Two-dimensional BH⁵⁺ at a bond length of 0.3: from a local energy fitted at a few configurations to a proof

An electron moves in the xz plane around two fixed nuclei on the z axis: A, of charge 5, at z = −0.15, and B, of charge 1, at z = 0.15. The boron nucleus is A, not B. The electron's distances are a from A and b from B. E is the ground-state energy. In atomic units, without the constant Coulomb energy between A and B,
  H = −∇²/2 + V, with V = −5/a − 1/b.
A large variational calculation gives E ≈ −53.5648 (computed), and the continuum starts at 0. The task is to prove a lower bound without a basis set.

Use the elliptic coordinates λ = 10(a + b)/3 and μ = 10(a − b)/3, and let p = λ² − μ², so that λ ≥ 1, −1 ≤ μ ≤ 1 and V = 80μ/(3p) − 40λ/p. The lowest state is unique and has no nodes, so it is a function of λ and μ. With Δ = ∇²,
  |∇λ|² = 400(λ² − 1)/(9p), |∇μ|² = 400(1 − μ²)/(9p), ∇λ·∇μ = 0, Δλ = 400λ/(9p), Δμ = −400μ/(9p).

The local energy of φ = exp(−S) is
  W = Hφ/φ = V + ΔS/2 − |∇S|²/2.
For any state ψ of this form, integration by parts gives ⟨ψ|H − W|ψ⟩ = ∫|∇ψ − ψ∇φ/φ|²/2 ≥ 0, so E ≥ inf W (Barta's inequality). Here S must be finite inside the region. It may have cusps, but no kink across a line, which would add a delta function to W. It is easy to choose the coefficients that maximize the lowest W on a sample of configurations, but that proves nothing, since the optimum tends to push W down wherever it is not sampled. So minimize W numerically to find a counterexample, a simple configuration where W is lower, add it to the sample, and optimize again. The coefficients are rounded one at a time, optimizing the rest again. Rounding can lower W a little. The final bound is a round number just below inf W, and its gap to E comes from the printed numbers. Where W can diverge, the constraint is that its leading coefficient is not negative. Limits are for ε → 0⁺.

Take S = αλ + βμ + γ ln(2 + μ²) + δ ln(0.2 + μ²) + η ln(λ), for which
  W = −200η(λ² − 1)/(9λ²p) + 200η/(9p) + 40(5α − 9)λ/(9p) + 40(6 − 5β)μ/(9p) + 400δ(1 − μ²)/(9p(0.2 + μ²)) − 400δμ²/(9p(0.2 + μ²)) − 800δμ²(1 − μ²)/(9p(0.2 + μ²)²) + 400γ(1 − μ²)/(9p(2 + μ²)) − 400γμ²/(9p(2 + μ²)) − 800γμ²(1 − μ²)/(9p(2 + μ²)²) − 200(η/λ + α)²(λ² − 1)/(9p) − 200(1 − μ²)(β + 2δμ/(0.2 + μ²) + 2γμ/(2 + μ²))²/(9p).
The last three terms of S were picked by scanning about 25 simple ones, with constants sized from the variational wave function. That scan already optimized S over all configurations, and proved E ≥ −54.29 with
  S = 1.546λ + 1.2μ − 0.361 ln(2 + μ²) − 0.02 ln(0.2 + μ²) − 0.02 ln(λ).
Here the coefficients are found again from a sample, and the known optimum's gap to E sets how finely to round, and when to stop.

Begin with a sample of typical configurations, drawn at random from the variational wave function and moved to the nearest points of a coarse grid:
  λ = 1.5, μ = −1 (on the axis, 0.075 from A): W ≈ −69.333 + 26.667α + 17.778β − 11.852γ − 29.63δ + 7.9012η − (4.714α + 3.1427η)²
  λ = 1.25, μ = 0 (in the midplane): W ≈ −32 + 17.8α + 14.2γ + 142δ + 9.1η − (2.83α + 2.26η)² − (3.77β)²
  λ = 1.25, μ = 0.5 (0.11 from B): W ≈ −27.937 + 21.164α − 8.4656β + 5.0167γ − 25.083δ + 10.836η − (3.0861α + 2.4689η)² − (3.5635β + 1.5838γ + 7.9189δ)²
  λ = 1.1, μ = −1 (on the axis, 0.015 from A): W ≈ −336.508 + 116.402α + 105.82β − 70.5467γ − 176.367δ + 87.4546η − (4.71405α + 4.2855η)²
  λ = 1.25, μ = −1 (on the axis, 0.038 from A): W ≈ −136.3 + 49.38α + 39.51β − 26.34γ − 65.84δ + 25.28η − (4.714α + 3.771η)²
  λ = 1.25, μ = −0.5 (0.11 from A): W ≈ −48.25 + 21.16α + 8.466β + 5.017γ − 25.08δ + 10.84η − (3.086α + 2.469η)² − (3.563β − 1.584γ − 7.919δ)²
  λ = 1, μ = −0.5 (between A and B, 0.075 from A): W ≈ −71.111 + 29.63α + 14.815β + 8.7791γ − 43.896δ + 29.63η − (4.714β − 2.0951γ − 10.476δ)²
The last was added because the fit to the others lost too much in rounding.

Round 1. The best coefficients for the sample are about η = −3.6, δ = −0.15, γ = 1.34, β = 1.7333 and α = 4.4165, and the lowest W in it is then −50.99. That is above the computed E, so W must be lower somewhere else.
A counterexample is λ = 1, μ = 1 − ε (at B), where
  εW → 100α/9 − 100β/9 − 200γ/27 − 500δ/27 + 100η/9 − 20/3.
With these coefficients that is −24, so W → −∞. Add it to the sample.

Round 2. The best coefficients for the sample are about η = −1.3, δ = −0.11, γ = −0.182, β = 1.004 and α = 2.6, and the lowest W in it is then −53.77.
A counterexample is λ = 1, μ = ε − 1 (at A), where
  εW → 100α/9 + 100β/9 − 200γ/27 − 500δ/27 + 100η/9 − 100/3.
With these coefficients that is −4.3, so W → −∞. Add it to the sample.

Round 3. The best coefficients for the sample are about η = −0.019, δ = 0.045, γ = −0.525, β = 1.2 and α = 1.5445, and the lowest W in it is then −54.22.
A counterexample is λ = 1, μ = −0.9 (between A and B, 0.015 from A), where
  W ≈ −336.84 + 116.96α + 105.26β − 60.73γ − 214.17δ + 116.96η − (4.714β − 3.0197γ − 8.4013δ)².
With these coefficients that is −56.98. Add it to the sample.

Round 4. The best coefficients for the sample are about η = −0.019, δ = −0.0086, γ = −0.39, β = 1.2 and α = 1.545, and the lowest W in it is then −54.25.
A counterexample is λ = 1, μ = −0.7 (between A and B, 0.045 from A), where
  W ≈ −115.03 + 43.573α + 30.501β − 6.325γ − 88.958δ + 43.573η − (4.714β − 2.6505γ − 9.5647δ)².
With these coefficients that is −54.58. Add it to the sample.

Round 5. The best coefficients for the sample are about η = −0.019, δ = −0.018, γ = −0.37, β = 1.1971 and α = 1.5453, and the lowest W in it is then −54.27.
No configuration is much lower now. With S = 1.5453λ + 1.1971μ − 0.37 ln(2 + μ²) − 0.018 ln(0.2 + μ²) − 0.019 ln(λ), the inequality W ≥ −54.34, with its denominators cleared, was verified rigorously for all configurations by Bernstein subdivision. That proves E ≥ −54.34, which leaves a gap of 0.78 to the computed E. This bound is worse than the −54.29 that the scan had already proved. Without rounding, the lowest W in the sample could reach −54.26 (computed). So no coefficients can give more than about that, and the rest of the gap needs more terms.